C⁵⁺ beside a point charge of −1 at a separation of 2, lowest π state: a two-sided bound from Temple's inequality, and the terms that raise the lower bound

An electron moves around two fixed point charges on the z axis: A, of charge 6, at z = −1, and B, of charge −1, at z = 1. Its distances are a from A and b from B. E is the lowest level with angular momentum 1 about the z axis. In atomic units, without the constant Coulomb energy between A and B,
  H = −∇²/2 + V, with V = 1/b − 6/a.
The task is to bound E from both sides, without a basis set. Proved bounds are rounded outwards at each step, starting from unrounded values. The window and the final percentages come from the printed energies, and a number after “at most” is rounded up.

Use the prolate spheroidal coordinates λ = (a + b)/2 and μ = (a − b)/2, and let p = λ² − μ², so that λ ≥ 1, −1 ≤ μ ≤ 1 and V = 7μ/p − 5λ/p. The lowest state is unique and has no nodes beyond those that its symmetry forces, so it is χ times a function of λ and μ, where χ = x + iy. As ∇²χ = 0, ∇²(χf) = χΔf, where Δf = ∇²f + 2∇χ·∇f/χ. Then
  |∇λ|² = (λ² − 1)/p, |∇μ|² = (1 − μ²)/p, ∇λ·∇μ = 0, Δλ = 4λ/p, Δμ = −4μ/p.

Let E₁ be the next level among states of this form, or the start of their continuum if there is none. On these states (H − E)(H − E₁) ≥ 0, as no level lies between. For a trial state with mean ⟨H⟩ < E₁ and variance σ² = ⟨H²⟩ − ⟨H⟩², that gives
  ⟨H⟩ − σ²/(E₁ − ⟨H⟩) ≤ E ≤ ⟨H⟩ (Temple's inequality).
E₁ may be replaced by a proved lower bound that is still above ⟨H⟩, but not by a variational estimate, which is too high. So first bound E₁ from below.

Leaving out the nonnegative term 1/b can only lower each level. What is left is K = −∇²/2 − 6/a. This is hydrogen-like, with levels −18/n², and among all states with this angular momentum about the axis there is one with n = 2 below those with n = 3. This proves E₁ ≥ −2.

So use E₁ ≥ −2. Now take ψ = χP exp(−S). For any function g,
  H(χg exp(−S)) = χ(Wg + ∇S·∇g − Δg/2) exp(−S), with W = V + ΔS/2 − |∇S|²/2.
The variance is the mean square of Hψ/ψ − ⟨H⟩, the deviation of the local energy. Each round shows how much of it lies in a few regions, but chooses its term by scanning a fixed list of 18 terms for P and 3 for S, with S limited to three terms in all. A constant in a denominator is tried at two values, and the better is used. Terms are ranked by the lower bound that they give. The best term, one of the next four, the one with the lowest ⟨H⟩ and a few drawn at random are shortlisted and optimized more thoroughly, and the best of them is kept. A large variational calculation, which is no part of the proof, is done first to set the regions and the constants, to measure gains and to judge when to stop.
The tables below are only computed. Those of the shortlists use unrounded values, and leave out near-ties with the best. For each state that is kept, P is optimized again after S is rounded, and ⟨H⟩ and σ² are enclosed by quadrature with rigorous error bounds.

Start with S = 2.95λ + 3.06μ and P = 1. The local energy is
  W = −4.35125(λ² − 1)/p − 4.6818(1 − μ²)/p + 0.9λ/p + 0.88μ/p,
so its mean and variance follow from those of its terms, which are shown rounded:
  term | mean | covariances with the terms so far
  (λ² − 1)/p | 0.6673250 | 0.040978
  (1 − μ²)/p | 0.3326750 | −0.040978, 0.040978
  λ/p | 0.9843044 | −0.031808, 0.031808, 0.19496
  μ/p | −0.5089928 | 0.015231, −0.015231, −0.18447, 0.18287
Then ⟨H⟩ ≈ −4.0232554 and σ² ≤ 0.00175. Temple's correction is at most 0.00175/2.02 ≤ 8.67×10⁻⁴, which proves −4.024123 ≤ E ≤ −4.023255.

Round 1. Of five regions, which may overlap, those with the most variance are:
  region | probability | share of σ² | mean deviation there
  b < 1 | under 0.5% | 22% | 0.48
  λ > 2 | 8% | 14% | −0.050
  μ > −0.3 | 7% | 63% | 0.09
With S = αλ + βμ, some shortlisted terms for P have these values of ∇S·∇g − Δg/2:
  g = λ³: (3λ − 3αλ² − 9λ³ + 3αλ⁴)/p
  g = λ²μ²: (−λ² + μ² − 2αλμ² + 2βλ²μ + 2αλ³μ² − 2βλ²μ³)/p
  g = λ: (−α − 2λ + αλ²)/p
  g = μ⁶: (−15μ⁴ + 6βμ⁵ + 27μ⁶ − 6βμ⁷)/p
  g = μ²: (−1 + 2βμ + 5μ² − 2βμ³)/p
With all the parameters optimized again for each shortlisted term:
  term | its coefficient | ⟨H⟩ | σ² | lower bound
  λ³ in P | 0.0050 | −4.0233566 | 0.00142 | −4.024056
  λ²μ² in P | −0.0097 | −4.0231293 | 0.00183 | −4.024033
  λ in P | no gain (meaning under about 1% of what is left to gain)
  μ⁶ in P | −0.0093 | −4.0233469 | 0.00127 | −4.023972
  μ² in P | −0.057 | −4.0234931 | 5.59×10⁻⁴ | −4.023769
  μ³ in S | −0.028 | −4.0234414 | 8.50×10⁻⁴ | −4.023862
  μ² in S | 0.063 | −4.0234983 | 5.34×10⁻⁴ | −4.023762
Keep μ² in S. Rounded, S = 2.952λ + 3.16μ + 0.065μ² and P = 1.
Then ⟨H⟩ ≈ −4.0234948 and σ² ≤ 5.43×10⁻⁴. Temple's correction is at most 5.43×10⁻⁴/2.02 ≤ 2.69×10⁻⁴, which proves −4.023764 ≤ E ≤ −4.023494.

Round 2. Of five regions, which may overlap, those with the most variance are:
  region | probability | share of σ² | mean deviation there
  λ > 2 | 8% | 47% | −0.053
  μ < −0.9 | 11% | 15% | −0.006
  μ > −0.3 | 6% | 15% | 0.003
With S = αλ + βμ + γμ², some shortlisted terms for P have these values of ∇S·∇g − Δg/2:
  g = μ⁵: (10(2μ⁵ − μ³) + 5β(μ⁴ − μ⁶) + 10γ(μ⁵ − μ⁷))/p
  g = 1/(5 + λ − μ): (2(λ + μ)/(5 + λ − μ)² + α(1 − λ²)/(5 + λ − μ)² + β(1 − μ²)/(5 + λ − μ)² + 2γ(μ − μ³)/(5 + λ − μ)² + (μ² − λ²)/(5 + λ − μ)³)/p
  g = λ³: (3λ − 3αλ² − 9λ³ + 3αλ⁴)/p
  g = μ⁶: (3(9μ⁶ − 5μ⁴) + 6β(μ⁵ − μ⁷) + 12γ(μ⁶ − μ⁸))/p
  g = 1/(1 + λ): (α(1 − λ²)/(1 + λ)² + 2λ/(1 + λ)² + (1 − λ²)/(1 + λ)³)/p
  g = μ²/λ: (−1/λ + μ²/λ³ + αμ²/λ² + 2βμ/λ + 6μ²/λ + 4γμ²/λ − αμ² − 2βμ³/λ − 4γμ⁴/λ)/p
With all the parameters optimized again for each shortlisted term:
  term | its coefficient | ⟨H⟩ | σ² | lower bound
  μ⁵ in P | −0.0073 | −4.0235077 | 4.78×10⁻⁴ | −4.023744
  1/(5 + λ − μ) in P | −5700 | −4.0235778 | 3.22×10⁻⁴ | −4.023737
  λ³ in P | 0.0053 | −4.0236279 | 1.45×10⁻⁴ | −4.023700
  μ⁶ in P | 0.0049 | −4.0235073 | 4.85×10⁻⁴ | −4.023747
  1/(1 + λ) in P | 0.38 | −4.0236450 | 8.50×10⁻⁵ | −4.023687
  μ²/λ in P | 0.022 | −4.0235504 | 3.84×10⁻⁴ | −4.023740
Keep 1/(1 + λ) in P. Rounded, S = 2.88λ + 3.16μ + 0.064μ² and P = 1 + 0.4/(1 + λ).
Then ⟨H⟩ ≈ −4.02364535 and σ² ≤ 8.47×10⁻⁵. Temple's correction is at most 8.47×10⁻⁵/2.02 ≤ 4.20×10⁻⁵, which proves −4.0236874 ≤ E ≤ −4.0236453.
In one more round, the computed lower bound comes within the search's tolerance of the large calculation's E, and the search stops without proving it.

The window is 4.2×10⁻⁵ wide, at most 1.1×10⁻⁵ of the binding energy below the continuum for this symmetry at 0. The large variational calculation gives E ≈ −4.0236565 and E₁ ≤ −1.65 (computed). So 73% of the window lies below E, and a better bound on E₁ could cut Temple's correction by at most 15%.